Order of two Bloch levels at Z in an orthorhombic lattice with space group Pmmn

A particle in the infinite continuum has H = −∇² + V, with

V = −0.3 C₁ − 0.2 C₂ − 0.2 C₃
C₁ = cos z
C₂ = sin x sin z
C₃ = sin x sin y cos z

The coordinates are the phases bᵢ·r of the cell's reciprocal basis, so ∇² = ∂x² + 1.5∂y² + 0.5∂z², with energies in units of ħ²b₁²/2m. Reciprocal vectors G = (h, j, l) have integer entries, and |G|² = h² + 1.5j² + 0.5l².

At Bloch vector k = (0, 0, 1/2), sector A is even under (x, y, z) → (−x + π, y, z), (−x + π, −y + π, z) and (−x, −y, −z). Sector B is even under (−x + π, y, z) and (x, −y + π, z), and odd under (−x, y + π, −z). Bound their lowest levels, E_A and E_B, and Δ = E_B − E_A.

Bounds are rounded outwards (lower ones down, upper ones up). Percentages, and bounds on Δ for this V, come from the printed numbers.

Term by term V ≥ −(0.3×1 + 0.2×1 + 0.2×1) = −0.7, and subdividing the cell proves V ≥ v = −0.539.

Sector A has symmetrized waves of kinetic energy 0.125, 1.125, 1.125, …, of which nine are needed.

function | kinetic energy t | mean square
f₁ = cos(z/2) | 0.125 | 1/2
f₂ = sin x sin(z/2) | 1.125 | 1/4
f₃ = cos(3z/2) | 1.125 | 1/2
f₄ = sin x sin(3z/2) | 2.125 | 1/4
f₅ = sin x sin y cos(z/2) | 2.625 | 1/8
f₆ = cos(5z/2) | 3.125 | 1/2
f₇ = sin x sin y cos(3z/2) | 3.625 | 1/8
f₈ = sin x sin(5z/2) | 4.125 | 1/4
f₉ = sin x sin y cos(5z/2) | 5.625 | 1/8

C₁f₁ = (1/2) f₁ + (1/2) f₃
C₂f₁ = (1/2) f₂ + (1/2) f₄
C₃f₁ = (1/2) f₅ + (1/2) f₇
Vf₁ = −0.15 f₁ − 0.1 f₂ − 0.15 f₃ − 0.1 f₄ − 0.1 f₅ − 0.1 f₇
C₁f₃ = (1/2) f₁ + (1/2) f₆
C₂f₃ = −(1/2) f₂ + (1/2) f₈
C₃f₃ = (1/2) f₅ + (1/2) f₉
Vf₃ = −0.15 f₁ + 0.1 f₂ − 0.1 f₅ − 0.15 f₆ − 0.1 f₈ − 0.1 f₉

So f₁ has energy θ = 0.125 − 0.15 = −0.025, and squared couplings (after normalization) w₂ = 0.1²/2 = 0.005, w₃ = 0.15² = 0.0225, w₄ = 0.1²/2 = 0.005, w₅ = 0.1²/4 = 0.0025 and w₇ = 0.1²/4 = 0.0025. Orthogonal to f₁ and f₃, H ≥ t + v ≥ 1.125 − 0.539 = 0.586. So E = −0.0556 is a lower bound if the Schur complement of H − E on f₁ and f₃ is nonnegative. Each other function lowers that by at most the product of its couplings over t + v − E, which leaves 1/2 × [[a, b], [b, c]], with
a = 0.0306 − 0.005/0.6416 − 0.005/1.6416 − 0.0025/2.1416 − 0.0025/3.1416 ≥ 0.01779
c = 1.1806 − 0.005/0.6416 − 0.0025/2.1416 − 0.0225/2.6416 − 0.005/3.6416 − 0.0025/5.1416 ≥ 1.16126
|b| = |−0.15 + 0.005/0.6416 − 0.0025/2.1416| ≤ 0.14338
As a > 0 and ac ≥ b², E_A ≥ −0.0556. From above, f₁ + u f₃ has energy (−0.025 − 0.3 u + 1.125 u²)/(1 + u²), and u = 0.13 gives E_A ≤ −0.0442.

Sector B starts at t = 0.125, 1.125, 1.125, …, of which nine are needed.

function | t | mean square
g₁ = sin(z/2) | 0.125 | 1/2
g₂ = sin x cos(z/2) | 1.125 | 1/4
g₃ = sin(3z/2) | 1.125 | 1/2
g₄ = sin x cos(3z/2) | 2.125 | 1/4
g₅ = sin x sin y sin(z/2) | 2.625 | 1/8
g₆ = sin(5z/2) | 3.125 | 1/2
g₇ = sin x sin y sin(3z/2) | 3.625 | 1/8
g₈ = sin x cos(5z/2) | 4.125 | 1/4
g₉ = sin x sin y sin(5z/2) | 5.625 | 1/8

C₁g₁ = −(1/2) g₁ + (1/2) g₃
C₂g₁ = (1/2) g₂ − (1/2) g₄
C₃g₁ = −(1/2) g₅ + (1/2) g₇
Vg₁ = 0.15 g₁ − 0.1 g₂ − 0.15 g₃ + 0.1 g₄ + 0.1 g₅ − 0.1 g₇
C₁g₃ = (1/2) g₁ + (1/2) g₆
C₂g₃ = (1/2) g₂ − (1/2) g₈
C₃g₃ = (1/2) g₅ + (1/2) g₉
Vg₃ = −0.15 g₁ − 0.1 g₂ − 0.1 g₅ − 0.15 g₆ + 0.1 g₈ − 0.1 g₉

Here θ = 0.125 + 0.15 = 0.275, and w₂ = 0.1²/2 = 0.005, w₃ = 0.15² = 0.0225, w₄ = 0.1²/2 = 0.005, w₅ = 0.1²/4 = 0.0025 and w₇ = 0.1²/4 = 0.0025. Keeping g₁ and g₃, with E = 0.225 below 1.125 − 0.539:
a = 0.05 − 0.005/0.361 − 0.005/1.361 − 0.0025/1.861 − 0.0025/2.861 ≥ 0.03025
c = 0.9 − 0.005/0.361 − 0.0025/1.861 − 0.0225/2.361 − 0.005/3.361 − 0.0025/4.861 ≥ 0.87327
|b| = |−0.15 − 0.005/0.361 + 0.0025/1.861| ≤ 0.16251
As a > 0 and ac ≥ b², E_B ≥ 0.225. From above, g₁ + u g₃ has energy (0.275 − 0.3 u + 1.125 u²)/(1 + u²), and u = 0.17 gives E_B ≤ 0.2494.

So far 0.2692 ≤ Δ ≤ 0.305, which already puts A lower. Now let P project on a sector's n functions of least kinetic energy, listed above or not. Ritz's upper bound ignores the rest. Schur's lower bound keeps the couplings to them, but lowers V to −0.539 among them. Aronszajn's lowers W = V + 0.539 ≥ 0 to WP(PWP)⁻¹PW, and also bounds the second level, which Temple's inequality needs.

sector | n | Ritz (upper) | Schur | Aronszajn | Temple | (upper − best lower)/splitting | time
A | 1 | −0.025 | −0.072 | −0.068 | −0.087 | 15% | 5 ms
A | 3 | −0.0470 | −0.0532 | −0.0530 | −0.0580 | 2.1% | 18 ms
A | 7 | −0.0510 | −0.0522 | −0.0522 | −0.0540 | 0.42% | 5 ms
A | 17 | −0.0519883 | −0.0519910 | −0.0519910 | −0.0520044 | 0.00093% | 16 ms
B | 1 | 0.275 | 0.198 | 0.204 | 0.154 | 25% | 8 ms
B | 3 | 0.2402 | 0.2359 | 0.2360 | 0.2286 | 1.5% | 4 ms
B | 7 | 0.2381 | 0.2368 | 0.2369 | 0.2334 | 0.42% | 9 ms
B | 17 | 0.2370635 | 0.2370589 | 0.2370590 | 0.2370240 | 0.0016% | 10 ms

Hence 0.2890473 ≤ Δ ≤ 0.2890545, and A is lower. Among all the levels at this k (uncertified), E_A is band 1 and E_B is band 2.

First-order perturbation theory gives Δ = 0.3. Second order gives −0.025 − 0.0275/1 − 0.005/2 − 0.0025/2.5 − 0.0025/3.5 ≈ −0.0567 for A, which is provably too low, by about 1.6% of |Δ|. For B it gives 0.275 − 0.0275/1 − 0.005/2 − 0.0025/2.5 − 0.0025/3.5 ≈ 0.2433, which is provably too high, by about 2.2% of |Δ|.

With λV in place of V, second order predicts Δ ≈ 0.3 λ.

λ | predicted | certified Δ
−1 | −0.300 | [−0.290, −0.289]
0.25 | 0.0750 | [0.0748, 0.0749]
0.5 | 0.150 | [0.148, 0.149]
1 | 0.300 | [0.289, 0.290]
2 | 0.600 | [0.513, 0.514]
4 | 1.20 | [0.650, 0.651]